Delsarte–Yudin and Cohn–Woo three-point bounds for 18 particles on the sphere S⁷ with the Gaussian core exp(−2.5r²)

N = 18 classical particles lie on the unit sphere in ℝ⁸, and r is the chord between two. The energy E sums exp(−2.5r²) over all 153 pairs, and E₀ is its minimum.

Bounds are rounded outwards (lower ones down, upper ones up). The percentages that pairs and triples leave or close come from the printed bounds.

With t = x·y = 1 − r²/2, a pair has f(t) = exp(5t − 5). The zonal polynomials of S⁷ are P₁ = t, P₂ = (8t² − 1)/7, P₃ = (10t³ − 3t)/7, P₄ = (40t⁴ − 20t² + 1)/21, … By the addition theorem, each structure factor S_k = 1 + (1/9) Σ_pairs P_k(t) is a sum of squares. For h = Σ c_k P_k,
E = 162 c₀ − 9 h(1) + Σ_pairs (f − h) + 9 Σ_(k≥1) c_k S_k,
so E₀ ≥ 162 c₀ − 9 h(1) if h ≤ f and c₁, c₂, … ≥ 0.

Where should h touch f? The uniform moments are ⟨t^j⟩ = 0, 1/8, 0, 3/80, … If S₁ to S_m vanished, a particle's 17 partners would have Σ t^j = 18⟨t^j⟩ − 1 = −1, 5/4, −1, −13/40, … up to j = m. Rule m, the Gauss or Radau quadrature for these sums, puts w partners at each root t of a polynomial. As f's derivatives are nonnegative, its Hermite interpolant there is an h ≤ f. Each has c_k ≥ 0, and proves E₀ ≥ 9 Σ w f. The last column is the rule's own 1 + Σ w P_(m+1)(t), which no real configuration can make negative. All entries are calculated from the unrounded t and w.
m | polynomial | t (w) | f(t) | lower bound | S_(m+1)
1 | 17t + 1 | −1/17 (17) | 0.005021 | 0.768 | −1.4
2 | (t + 1)(64t − 1) | −1 (1.25), 0.016 (15.75) | 4.540×10⁻⁵, 0.007285 | 1.033 | −0.35
3 | 36t² + 28t − 1 | −0.812 (1.87), 0.034 (15.13) | 0.0001162, 0.007995 | 1.0906 | 2.2
At m = 4, the rule has a root outside (−1, 1). Rule 3 has S₅ = 0.91, S₆ = 0.73, S₇ = 0.98, S₈ = 1.1, S₉ = 1.1, and nothing negative up to k = 16, so by duality those degrees add nothing.

For an explicit h of degree 3, round the nodes to −0.8, −0.8, 0, 0 (doubled where h is tangent). Calculated unrounded and shown to 6 decimals, f's divided differences are
order 0: 0.000123, 0.000123, 0.006738, 0.006738
order 1: 0.000617, 0.008268, 0.03369
order 2: 0.009564, 0.031777
order 3: 0.027766
h = 0.000123 + 0.000617(t + 0.8) + 0.009564(t + 0.8)² + 0.027766(t + 0.8)²t
= 0.006738 + 0.03369t + 0.05399t² + 0.027766t³
= 0.013487 + 0.04202 P₁ + 0.047241 P₂ + 0.019436 P₃.
Here f − h = (t + 0.8)²t² f⁽⁴⁾(ξ)/24 ≥ 0, h(1) = 0.122184 and E₀ ≥ 1.085.

Could real particles follow rule 3? Call its shells A, B. The polynomials ℓ_a = Σ ℓ_ak P_k that are 1 on shell a and 0 on the others are 0.0404 − 1.1818 P₁, 0.9596 + 1.1818 P₁. Sums of their products would be uniform averages, so a pair in shell c, at t, would carry 18 Σ ℓ_ak ℓ_bk P_k(t)/n_k − ℓ_a(1)δ_bc − ℓ_b(1)δ_ac triangles with the other sides a and b, where n_k = 1, 8 counts harmonics. The table uses the unrounded t and ℓ.
ab on c | Gram determinant | count
AA on A | −2.049 | −0.239
AB on A | −0.275 | 1.108
BB on A | 0.336 | 14.023
AA on B | −0.275 | 0.137
AB on B | 0.336 | 1.732
BB on B | 0.997 | 12.399
The count is negative for AA on A. The count is positive, although a negative determinant forbids the triangle, for AB on A and AA on B. About one particle, each of its B partners would see others at azimuthal cosines −0.814 (×1.732), 0.033 (×12.399), so (from the unrounded values) their structure factors on S⁶ would start 0, 0, 0.1, 2.15, 0.98, 0.61.

For three distinct particles x, y, z let u = x·y, v = x·z, p = y·z − uv and q = (1 − u²)(1 − v²). The zonal polynomials of the azimuths about x become Q₀ = 1, Q₁ = p, Q₂ = (7p² − q)/6, Q₃ = (3p³ − pq)/2, Q₄ = (33p⁴ − 18p²q + q²)/16, Q₅ = (143p⁵ − 110p³q + 15pq²)/48, … Averaged over triples, M_k[i, j] = 16⟨u^i v^j Q_k⟩ + ⟨u^(i+j) (1 − u²)^k⟩ is positive semidefinite, by the same addition theorem, and the Gram determinant requires q ≥ p². A semidefinite program adds this up to total degree D, and interval arithmetic verifies its bound.
D | moments | nearest shells t (w) with w > 0.06, uncertified | lower bound | seconds
6 | 22 | −1 (0.5), −0.68 (1.4), 0.03 (14.7), 0.28 (0.3) | 1.1147 | 0.2
8 | 40 | −0.84 (1.5), −0.19 (2.5), 0.06 (12.9) | 1.1462 | 0.8
10 | 66 | −1 (0.5), −0.76 (0.9), −0.4 (0.5), −0.03 (9.5), 0.13 (5.5) | 1.1539 | 0.5
12 | 101 | …, −0.94 (0.3), −0.68 (1.1), −0.2 (0.9), 0.003 (11.1), 0.17 (3.2) | 1.15807 | 3.6
14 | 146 | −1 (0.5), −0.7 (1.3), −0.28 (0.3), −0.01 (11.3), 0.16 (3.5) | 1.15895 | 3.9
16 | 203 | …, −0.7 (1.3), −0.35 (0.1), −0.09 (1.8), 0.01 (10.5), 0.17 (2.8) | 1.15921 | 13
At D = 14 and 16 the partners aren't all resolved into sharp shells. Each t is a group's mean, and the rms spread about the means is 0.03 and 0.02.

The best of 1000 numerical descents has, numerically, the same distances around every particle. Its pairs lie at t = −1 (×9), −1/8 (×72), 1/8 (×72), where f = 4.540×10⁻⁵, 0.003607, 0.01259. Its verified energy gives 1.15921 ≤ E₀ ≤ 1.16643. Pairs alone leave 6.5% of the upper bound. Triples close 31.8% of that at D = 6, 73.3% at D = 8, 83.5% at D = 10, 89.0% at D = 12, 90.1% at D = 14 and 90.5% at D = 16, leaving 0.62%.

At D = 8 the gain over pairs (uncertified) falls to 58% without M₀, 34% without M₁ and 76% without M₂. It stays above 95% without any one of q ≥ p², M₃ and M₄. At D = 16, S₁ to S₅ are 0, 0.0092, 0.090, 2.2, 0.63 in the relaxed optimum (where 0 means under 10⁻⁴) and 0, 0, 0, 2.5, 0 in the trial. On the trial, the certificate's slack comes from M₃ (50%), penalized triangles (30%), M₀ (20%) and smaller terms (under 1%).